The vorticity at which a superconducting ring nucleates in a non-uniform field

The linearized Ginzburg–Landau operator H = (−i∇ − A)² − 16r² acts on the continuum ring 2/3 < r < 1, with ψ = 0 at r = 2/3 and ∂ψ/∂r = 0 at r = 1. The field is B = 6 + 8r², in the hole too, plus a line of 2/3 flux quanta at the centre, so A_φ = (2/3)/r + 3r + 2r³. Which angular factor e^(imφ) has the lowest level E, and what is E?

Bounds are rounded outwards (lower ones down, upper ones up). Gaps come from the printed numbers.

The enclosed flux is Φ = 2/3 + 3r² + 2r⁴ quanta, and sector m has the potential (m − Φ)²/r² − 16r². Since 194/81 ≤ Φ ≤ 17/3, any m < 2 or m > 6 has a higher potential everywhere than the nearer of those two, and can't be lowest. Put r = 2/3 + (1/3)x and call the radial function f(x). For f > 0 obeying the boundary conditions, a sector's lowest level lies within the range of Hf/f (Barta). When its numerator and denominator are expanded in x^j(1 − x)^(n − j), with n the larger degree, Hf/f is a weighted mean of the ratios of their coefficients. Numerical solutions suggest separating the sectors at 6.7.

m = 4: Hf = [−(26244 + 26244x + 6561x²)f″ − (13122 + 6561x)f′ − (3836 + 86192x + 21020x² − 11272x³ − 9313x⁴ − 3088x⁵ − 556x⁶ − 64x⁷ − 4x⁸)f]/(2916 + 2916x + 729x²), with f′(1) = 0.
  f = x(88 − 22x − 5x² − 24x³ + 17x⁴ − 3x⁵), f′ = 88 − 44x − 15x² − 96x³ + 85x⁴ − 18x⁵,
  Hf/f = (1604488 + 1619286x + 255913x² − 3179546x³ + 2489787x⁴ − 230190x⁵ − 434865x⁶ + 9132x⁷ + 46557x⁸ + 10805x⁹ − 1368x¹⁰ − 676x¹¹ − 124x¹² − 12x¹³)/(256608 + 192456x − 14580x² − 100602x³ − 24057x⁴ + 23328x⁵ + 3645x⁶ − 2187x⁷).
The ratios are 1604488/256608 ≈ 6.25, 22477630/3528360 ≈ 6.37, 144837409/22310316 ≈ 6.49, 565391941/85831002 ≈ 6.59, 1488221382/223983063 ≈ 6.64, 2787846594/418394241 ≈ 6.66, 3826037637/575205057 ≈ 6.65, 3899710683/588962016 ≈ 6.62, 2956228488/448930593 ≈ 6.59, 1648262277/251499168 ≈ 6.55, 657527868/100621683 ≈ 6.53, 177736032/27219402 ≈ 6.53, 29157084/4461480 ≈ 6.54, 2189187/334611 ≈ 6.54, all below 6.7.

m = 2: Hf = [−(26244 + 26244x + 6561x²)f″ − (13122 + 6561x)f′ − (19712 + 30464x − 3280x² − 16456x³ − 9961x⁴ − 3088x⁵ − 556x⁶ − 64x⁷ − 4x⁸)f]/(2916 + 2916x + 729x²).
  f = x(12 − 3x − 2x²), f′ = 12 − 6x − 6x²,
  Hf/f = (235848 + 165960x + 288274x² + 248560x³ + 63604x⁴ − 25739x⁵ − 22514x⁶ − 7076x⁷ − 1256x⁸ − 140x⁹ − 8x¹⁰)/(34992 + 26244x − 5832x² − 8019x³ − 1458x⁴).
The ratios are 235848/34992 ≈ 6.74, 2524440/376164 ≈ 6.71, 12395074/1805004 ≈ 6.87, 36831072/5089149 ≈ 7.24, 73343916/9331929 ≈ 7.86, 102063645/11620989 ≈ 8.78, 100120671/9944289 ≈ 10.07, 68002902/5767119 ≈ 11.79, 30418254/2165859 ≈ 14.04, 8037225/474579 ≈ 16.94, 945513/45927 ≈ 20.59, all above 6.7.

m = 3: Hf = [−(26244 + 26244x + 6561x²)f″ − (13122 + 6561x)f′ − (18335 + 58328x + 8870x² − 13864x³ − 9637x⁴ − 3088x⁵ − 556x⁶ − 64x⁷ − 4x⁸)f]/(2916 + 2916x + 729x²).
  f = x(16 − 4x − 4x² + x³), f′ = 16 − 8x − 12x² + 4x³,
  Hf/f = (546448 − 282540x + 33512x² + 367305x³ + 75888x⁴ − 53466x⁵ − 28140x⁶ − 3915x⁷ + 672x⁸ + 284x⁹ + 48x¹⁰ + 4x¹¹)/(46656 + 34992x − 11664x² − 11664x³ + 729x⁵).
The ratios are 546448/46656 ≈ 11.71, 5728388/548208 ≈ 10.45, 27262752/2904336 ≈ 9.39, 78118533/9156240 ≈ 8.53, 150643800/19082304 ≈ 7.89, 206702874/27597753 ≈ 7.49, 207295200/28254582 ≈ 7.34, 152637777/20469591 ≈ 7.46, 80933580/10278900 ≈ 7.87, 29320380/3405159 ≈ 8.61, 6482268/669222 ≈ 9.69, 656100/59049 ≈ 11.11, all above 6.7.

m = 5: Hf = [−(26244 + 26244x + 6561x²)f″ − (13122 + 6561x)f′ + (23785 − 114056x − 33170x² + 8680x³ + 8989x⁴ + 3088x⁵ + 556x⁶ + 64x⁷ + 4x⁸)f]/(2916 + 2916x + 729x²).
  f = x(176 − 44x + 19x² − 81x³ + 43x⁴ − 6x⁵), f′ = 176 − 88x + 57x² − 324x³ + 215x⁴ − 36x⁵,
  Hf/f = (3503816 + 1803738x + 5701384x² − 13270583x³ + 8974442x⁴ − 630280x⁵ − 1312279x⁶ − 110377x⁷ + 92771x⁸ + 34854x⁹ + 272x¹⁰ − 908x¹¹ − 212x¹² − 24x¹³)/(513216 + 384912x + 55404x² − 212868x³ − 96957x⁴ + 48843x⁵ + 13851x⁶ − 4374x⁷).
The ratios are 3503816/513216 ≈ 6.83, 47353346/7056720 ≈ 6.71, 300643888/44705196 ≈ 6.73, 1170582725/172580544 ≈ 6.78, 3091895532/452451663 ≈ 6.83, 5825953325/849779262 ≈ 6.86, 8046820905/1175182263 ≈ 6.85, 8253328104/1210547511 ≈ 6.82, 6295180842/928096461 ≈ 6.78, 3532286421/522683523 ≈ 6.76, 1418659677/210046041 ≈ 6.75, 386099541/57005613 ≈ 6.77, 63685440/9360360 ≈ 6.80, 4786614/702027 ≈ 6.82, all above 6.7.

m = 6: Hf = [−(26244 + 26244x + 6561x²)f″ − (13122 + 6561x)f′ + (64528 − 141920x − 45320x² + 6088x³ + 8665x⁴ + 3088x⁵ + 556x⁶ + 64x⁷ + 4x⁸)f]/(2916 + 2916x + 729x²).
  f = x(8 − 2x + x² − 3x³ + x⁴), f′ = 8 − 4x + 3x² − 12x³ + 5x⁴,
  Hf/f = (463736 − 463974x + 504127x² − 471722x³ + 338087x⁴ + 7502x⁵ − 56647x⁶ − 17419x⁷ − 139x⁸ + 1476x⁹ + 368x¹⁰ + 52x¹¹ + 4x¹²)/(23328 + 17496x + 2916x² − 7290x³ − 5103x⁴ + 729x⁵ + 729x⁶).
The ratios are 463736/23328 ≈ 19.88, 5100858/297432 ≈ 17.15, 26006989/1735020 ≈ 14.99, 81072898/6116310 ≈ 13.26, 171771914/14494707 ≈ 11.85, 260392938/24296841 ≈ 10.72, 289840401/29501172 ≈ 9.82, 239259069/26109135 ≈ 9.16, 145859319/16694100 ≈ 8.74, 64226034/7510887 ≈ 8.55, 19395774/2254068 ≈ 8.60, 3591783/404595 ≈ 8.88, 305451/32805 ≈ 9.31, all above 6.7.

So the ground state has m = 4. Polynomials fitted to flatten Hf/f about the numerical energies, checked exactly, for it and for m = 5, which lies about 0.230 higher:
degree | E ≥ | E ≤ | m = 5 level ≥ | ≤ | E's gap/splitting | seconds
3 | 5.0 | 12.2 | 5 | 22 | 31 | 0.009
4 | 4.4 | 11.2 | 3.6 | 13.6 | 30 | 0.01
6 | 6.553 | 6.575 | 6.755 | 6.837 | 0.096 | 0.02
8 | 6.5626 | 6.5661 | 6.7905 | 6.7977 | 0.015 | 0.02
11 | 6.5643232 | 6.5643316 | 6.794031 | 6.794056 | 3.7e-5 | 0.03
15 | 6.5643273747 | 6.5643273773 | 6.7940431196 | 6.7940431289 | 1.1e-8 | 0.06

The candidate sectors' lowest levels are about 13.483 (m = 2), 8.787 (m = 3), 6.564 (m = 4), 6.794 (m = 5) and 9.451 (m = 6).

The lowest sector as B is scaled, with the flux line fixed:
factor | m | lower | upper
0.3 | 2 | 5.7625 | 5.7626
0.55 | 3 | 5.9560 | 5.9561
0.85 | 4 | 6.1933 | 6.1934
1 | 4 | 6.5643 | 6.5644
1.1 | 5 | 6.5729 | 6.5730